Boundary terms in a cluster bound for the extended Hubbard model of poly(2,5-pentalenylene vinylidene)

An infinite chain of C10H6 units is modelled by one π orbital on each of the sites A, B, C, D, E, F, G, L, M, O (carbon). Each cell's bonds, with the far end's cell offset in brackets, are of five types:
  α: M–O, with t = 2.6
  β: A–B, A–C, F–L, G–L, with t = 2.4
  γ: B–D, C–E, D–F, E–G, with t = 2.4
  δ: D–E, with t = 2.2
  ζ: L–M, M–A(1), with t = 2.2
Coordination numbers are 3 for A, D, E, L and M, 2 for B, C, F and G, and 1 for O.

  H = Σ_bonds [−t T_ij + V q_i q_j] + Σ_sites (U/2) q_i²,

with T_ij = Σ_σ (c†_iσ c_jσ + h.c.) and q_i = n_i − 1. Here V = 3 and U = 10. Energies are in eV. There is n = 1 electron per site, and e is the ground-state energy per site.

Take the cluster D0 E0 F0 L0 M0 O0, with sites numbered 1 to 6 in that order. Sites are named by position, so B1 is site B of cell 1. Which equalities between the means of equivalent operators raise its lower bound on e most, starting from equal weights?

Bounds are rounded outwards (lower ones down, upper ones up), and a tiny safety margin can shift even round values. Gaps and percentages come from the printed numbers.

Averaging a ground state over the lattice's symmetries keeps its energy and gives equivalent terms equal means. The equivalent sites are A ~ L, B ~ C ~ F ~ G and D ~ E. So if a cluster operator h has the same total coefficient, for each type of term, as one cell of H − μ Σ q_i, then 10e = ⟨h⟩, which is at least the lowest level λ of h over all sectors of particle number and Sᶻ. Each bound has its own best μ, and a cluster's means refer to a mixture of the lowest states of h with the right density. The cluster has the bonds α 56, β 34, γ 13, δ 12, ζ 45. Equal weights give
  h = −2.6 T_56 − 9.6(T_13 + T_34) − 2.2 T_12 − 4.4 T_45 + 10 q_4² + 20 q_3² + 5(q_1² + q_2² + q_5² + q_6²) + 3(q_1 q_2 + q_5 q_6) + 12(q_1 q_3 + q_3 q_4) + 6 q_4 q_5 − μ[2 q_4 + 4 q_3 + (q_1 + q_2 + q_5 + q_6)],
and e ≥ −2.5759 at μ ≈ 0.00. The largest sector has 400 states. Some of the means that should agree are (uncertified)
  q_1² 0.387, q_2² 0.098.

Upper bounds come from trial states. Uncorrelated sites, filled at random so as to minimize just the on-site terms, have energy 0. A Hartree–Fock state (local spins up to 0.38, hardly any net spin) gives e ≤ −1.5212. Matrix-product states of bond dimension 16, 40 and 100 give e ≤ −1.6906, −1.7439 and −1.7499. A gap is the distance from a lower bound to −1.7499, relative to the energy 1.7499 gained over the uncorrelated sites.

If operators O₁ and O₂ are equivalent in the lattice, a multiple of O₁ − O₂ may be added to h, and the best one forces ⟨O₁⟩ = ⟨O₂⟩. We write S_i for the spin at i, X_ij = Σ_σ (c†_iσ c_jσ + h.c.)(n_i,−σ − ½), Y_ij = Σ_σ (c†_iσ c_jσ + h.c.)(n_i,−σ − n_j,−σ)² and S_ij = ½ c†_i σ c_j + h.c. (σ being the Pauli matrices). For the five types of operator whose means disagree most, among simple ones on up to three orbitals, imposing just the most violated relation gives
  T_25 − T_15, with mean 0.658: e ≥ −2.5114;
  S_1·S_6 − S_2·S_6, with mean 0.535: e ≥ −2.5397;
  T_14 − T_24, with mean 0.477: e ≥ −2.5443;
  T_26 − T_16, with mean 0.459: e ≥ −2.5604;
  Y_25 − Y_15, with mean 0.437: e ≥ −2.5122.
Each step below makes such trials and keeps the best, reoptimizing all coefficients. An arrow is a translation, and ~ another symmetry.
step | O₁ | O₂ | their sites | ⟨O₁⟩, ⟨O₂⟩ before | both after | lower bound | its rise as a share of the starting gap
1 | T_25 | T_15 | E0 M0 ~ D0 M0 | 0.000, −0.658 | −0.203 | −2.5114 | 7.8%
2 | q_2² T_14 | q_1² T_24 | E0 D0 L0 ~ D0 E0 L0 | 0.020, −0.342 | −0.002 | −2.4499 | 7.4%
3 | q_1² | q_2² | D0 ~ E0 | 0.346, 0.061 | 0.343 | −2.3680 | 10%
4 | Y_14 | Y_24 | D0 L0 ~ E0 L0 | −0.078, −0.478 | −0.023 | −2.3335 | 4.2%
5 | X_41 | X_42 | L0 D0 ~ L0 E0 | 0.114, −0.028 | 0.082 | −2.3181 | 1.9%
6 | S_1·S_4 | S_2·S_4 | D0 L0 ~ E0 L0 | 0.091, −0.124 | 0.056 | −2.2957 | 2.7%
7 | q_1 q_4 | q_2 q_4 | D0 L0 ~ E0 L0 | 0.027, −0.045 | 0.004 | −2.2883 | 0.9%
8 | S_6·S_24 | S_6·S_14 | O0 E0 L0 ~ O0 D0 L0 | 0.005, −0.091 | −0.060 | −2.2816 | 0.8%
9 | X_14 | X_24 | D0 L0 ~ E0 L0 | 0.040, −0.031 | 0.021 | −2.2775 | 0.5%

At step 6 the largest mismatch, 0.225 between S_1·S_6 and S_2·S_6, would have gained 0.0076, against 0.0224 for the one kept. Steps 1, 2, 4, 5, 6, 7, 8 and 9 bring in operators that h did not contain. Rounded to three decimals, the final certificate, at μ = 0.543, adds to h
  1.427(T_25 − T_15) + 0.131(q_2² T_14 − q_1² T_24) + 4.379(q_1² − q_2²) + 1.569(Y_14 − Y_24) + 3.083(X_41 − X_42) + 3.442(S_1·S_4 − S_2·S_4) + 2.366(q_1 q_4 − q_2 q_4) + 1.022(S_6·S_24 − S_6·S_14) + 1.107(X_14 − X_24).
With 0, 1, 2, … electrons the lowest levels are about 91.43, 37.39, 5.40, −8.84, −18.56, −22.775, −22.774, −22.774, −21.39, −13.83, −1.25, 30.00, 80.57. The proved minimum gives e ≥ −22.7747/10 ≥ −2.2775.

Optimizing the weights of H's terms imposes 2 relations and gives −2.4680. Whole families, with P_ij = c†_i↑ c†_i↓ c_j↓ c_j↑ + h.c. and R_kij = c†_k↑ c†_k↓ (c_i↓ c_j↑ + c_j↓ c_i↑) + h.c., add to that:
family | more relations | lower bound | share of that gap closed
+ q_k² T_ij | 12 | −2.3247 | 20%
+ S_k·S_ij | 12 | −2.3292 | 19%
+ T_ij | 3 | −2.3353 | 18%
+ Y_ij | 3 | −2.3445 | 17%
+ R_kij | 12 | −2.3705 | 14%
+ S_i·S_j | 3 | −2.3726 | 13%
+ q_k² S_i·S_j | 12 | −2.3805 | 12%
+ q_k T_ij | 12 | −2.3933 | 10%
+ P_ij | 3 | −2.4201 | 6.7%
+ q_i q_j | 3 | −2.4450 | 3.2%
+ X_ij | 7 | −2.4597 | 1.2%
+ q_i² q_j² | 3 | −2.4621 | 0.8%
+ the families on up to two orbitals together | 32 | −2.2712 | 27%
+ the families on up to three orbitals together | 107 | −2.2605 | 29%
The first eight families' largest mismatches at the optimized weights are q_5² T_26 0.365 against q_5² T_16 0.000; S_6·S_15 0.000 against S_6·S_25 −0.400; T_14 0.000 against T_24 −0.848; Y_26 0.609 against Y_16 0.000; R_216 0.237 against R_126 0.000; S_1·S_6 0.047 against S_2·S_6 −0.236; q_4² S_1·S_6 0.015 against q_4² S_2·S_6 −0.086; q_1 T_26 0.000 against q_2 T_16 −0.186.
The families q_i q_j², q_k q_i q_j and q_k S_i·S_j, with 22 relations in all, gain next to nothing alone and have no row. The last row took 5 s from a warm start, and the nine chosen relations reach 95% of its gain over their starting point.

The gap 0.5106 of the best bound splits among the terms of H by the difference of their uncertified means:
term | coefficient per site | mean in the bound | in the best trial state | part of the gap
q_i² on A and L | 1 | 0.35175 | 0.27739 | −0.0744
q_i² on B, C, F and G | 2 | 0.35019 | 0.24837 | −0.2036
q_i² on D and E | 1 | 0.32618 | 0.27623 | −0.0500
q_i² on M | 0.5 | 0.34106 | 0.29663 | −0.0222
q_i² on O | 0.5 | 0.13094 | 0.21532 | 0.0422
T_ij on α bonds | −0.26 | 0.93543 | 1.46188 | −0.1369
q_i q_j on α bonds | 0.3 | −0.10074 | −0.18571 | −0.0255
T_ij on β bonds | −0.96 | 0.90546 | 0.96911 | −0.0611
q_i q_j on β bonds | 1.2 | −0.11998 | −0.10880 | 0.0134
T_ij on γ bonds | −0.96 | 1.57836 | 1.05928 | 0.4983
q_i q_j on γ bonds | 1.2 | −0.24390 | −0.12036 | 0.1482
T_ij on δ bonds | −0.22 | 0.33872 | 0.36720 | −0.0063
q_i q_j on δ bonds | 0.3 | −0.04383 | −0.03968 | 0.0012
T_ij on ζ bonds | −0.44 | 1.31084 | 0.60742 | 0.3095
q_i q_j on ζ bonds | 0.6 | −0.19288 | −0.06379 | 0.0775
These approximate parts add up to 0.5103.

Result: −2.2605 ≤ e ≤ −1.7499 eV, a gap of 29%. The lower bound comes from adding the families on up to three orbitals together, by a separate certificate that is not shown. The best mean-field energy found, −1.5212, is too high by 0.2287 to 0.7393.